The Hartree–Fock weight in AlH₂, from energy moments

AlH₂ lies in the yz plane, with z pointing from Al along the bisector of its two equal bonds. It has Al–H = 1.61 Å and ∠HAlH = 118°. Ĥ is the Coulomb Hamiltonian of 5 electrons in all 12 6-31G orbitals outside a frozen core of 10 electrons, where Hartree–Fock (ROHF) fills 4a₁² 2b₂² 5a₁¹. Its rounded integrals define a finite-basis problem, not the continuum one. Energies are in mEh, with totals counted from E(ROHF) = −242.989 Eh. The spin-averaged Fock levels are 4a₁ −541 (52% on H), 2b₂ −420 (69% on H), 5a₁ −125 (90% on Al), 2b₁ 28, 3b₂ 155, 6a₁ 170, 7a₁ 225, 3b₁ 317, 8a₁ 330, 4b₂ 347, 9a₁ 1202 and 5b₂ 1236. Percentages are uncertified weights of orbitals on sets of like atoms and, below, of vectors in excitations i → a of the ROHF determinant (only the largest are listed).

ψ is the lowest of 2386 ²A₁ states (in C₂v), with energy E₀. Bound w = |⟨Φ|ψ⟩|², for the ROHF determinant Φ, from its Lanczos coefficients a_k (diagonal) and b_k, which encode its energy moments, and a sharp floor under the second level. Bounds are rounded outwards. Widths are taken from the printed bounds; other table entries, intermediate steps and diagnostics use unrounded values.

As exceptions, (V/D)², the share of the variance and the share of the slack come from the printed numbers.

The second ²A₁ level (55% 5a₁ → 6a₁), rounded down, is β = 170. A verified Cholesky factorization of Ĥ − β plus a rank-one term proves that only ψ lies below it (this step needs the whole matrix, and is not timed below). So w is Φ's whole weight below 170. These are the heaviest excitations in ψ, each with the norm V and mean energy D of its part of ĤΦ, and the first-order weight (V/D)² (all uncertified):
excitation | coupling V | energy D | (V/D)² | weight in ψ
4a₁ 5a₁ → 2b₁² | 16 | 452 | 0.0013 | 0.0020
4a₁ 2b₂ → 7a₁ 4b₂ | 48 | 1249 | 0.0015 | 0.0019
2b₂² → 4b₂² | 44 | 1095 | 0.0016 | 0.0014
4a₁ 2b₂ → 5a₁ 3b₂ | 27 | 950 | 0.00081 | 0.0014
4a₁ 2b₂ → 9a₁ 5b₂ | 103 | 3226 | 0.0010 | 0.0014

Their V² make up 26% of the variance, b₁² = 248.12². With a₁ = 0, Cantelli's inequality gives w ≥ 170²/(170² + 248.12²) ≈ 0.319. Next, a₂ = 1746.08, so the Ritz values are 873.04 ∓ √(873.04² + 248.12²) = −34.57 and 1780.65. As E₀ is below the first, averaging (Ĥ − 1780.65)² in Φ gives w ≤ (248.12² + 1780.65²)/1815.22² ≈ 0.981 (Gauss). For the other side, the pivots of the Lanczos matrix minus β start from d₁ = −170, with d₂ = 1746.08 − 170 + 248.12²/170 = 1938.2. Closing the chain with a* = β + b₂²/d₂ = 170 + 820.37²/1938.2 = 517.2 makes β an eigenvalue, with the levels −86, 170 and 2179.3 (Gauss–Radau) and the lowest eigenvector (1, −0.3464, 0.4711). No spectrum with these moments has less weight below β (Chebyshev–Markov–Stieltjes), so w ≥ 1/(1 + 0.3464² + 0.4711²) ≈ 0.745.

Repeating this for 10 steps (21 ms to find a_k and b_k), the lowest levels also enclose E₀ (Lehmann, Ritz). The last column uses the uncertified w = 0.95472:
k | a_k | b_k | d_k | a* | E₀ ≥ | E₀ ≤ | w ≥ | w ≤ | width/(1 − w)
1 | 0 | 248 | −170 | −192 | −362.2 | 0 | 0.319 | 1 | 15
2 | 1746 | 820 | 1938 | 517 | −86.0 | −34.5 | 0.745 | 0.981 | 5.2
3 | 1878 | 868 | 1360 | 723 | −55.7 | −42.8 | 0.883 | 0.967 | 1.9
4 | 3299 | 1703 | 2575 | 1296 | −48.4 | −44.1 | 0.930 | 0.962 | 0.71
5 | 2779 | 1228 | 1483 | 1186 | −46.6 | −44.9 | 0.944 | 0.959 | 0.33
6 | 2968 | 1389 | 1782 | 1253 | −45.86 | −45.23 | 0.9506 | 0.9570 | 0.14
7 | 2481 | 1257 | 1228 | 1456 | −45.68 | −45.39 | 0.9525 | 0.9559 | 0.075
8 | 3503 | 1486 | 2048 | 1249 | −45.57 | −45.45 | 0.9537 | 0.9554 | 0.038
9 | 2910 | 1583 | 1661 | 1679 | −45.529 | −45.475 | 0.95426 | 0.95506 | 0.018
10 | 3209 | 1250 | 1530 | 1191 | −45.512 | −45.489 | 0.95452 | 0.95489 | 0.0082

At k = 3, 85% of the slack is in the lower bound, whose spectrum puts 0.095 at 170. The true second level has 0.00037, and the heaviest excited levels have 0.0025 at 221 (61% 4a₁ → 5a₁), 0.0019 at 336 (61% 2b₂ → 3b₂) and 0.0040 at 386 (58% 4a₁ → 6a₁), uncertified. Lowering β to 62 or −2 would leave w ≥ 0.720 or 0.297. Knowing E₀ = −45.50 would give Eckart's w ≥ 170/215.50 ≈ 0.788, and Gordon's w ≤ 1/(1 + (45.50/248.12)²) ≈ 0.968, and then [0.920, 0.959] at k = 2, [0.9473, 0.9568] at k = 3 and [0.9515, 0.9556] at k = 4.

Varying Al–H, with new orbitals each time:
Al–H | b₁ | a₂ | b₂ | β | w ≥ (Cantelli) | w at k = 2 | w later | heaviest excitation
1.40 Å | 253 | 1900 | 775 | 185 | 0.347 | [0.801, 0.984] | [0.9624, 0.9667] at k = 6 | 0.17% 4a₁ 2b₂ → 9a₁ 5b₂
1.61 Å | 248 | 1746 | 820 | 170 | 0.319 | [0.745, 0.981] | [0.9525, 0.9559] at k = 7 | 0.20% 4a₁ 5a₁ → 2b₁²
1.90 Å | 244 | 1518 | 862 | 103 | 0.150 | [0.519, 0.976] | [0.9221, 0.9259] at k = 9 | 0.53% 2b₂² → 5a₁ 6a₁
2.20 Å | 245 | 1310 | 889 | 38 | 0.023 | [0.200, 0.969] | [0.8599, 0.8639] at k = 12 | 1.3% 2b₂² → 5a₁ 6a₁
2.60 Å | 256 | 1103 | 868 | −27 | none | [0.010, 0.954] | [0.7848, 0.7899] at k = 13 | 5.6% 2b₂ → 3b₂

So w falls at each step from 1.40 Å to 2.60 Å.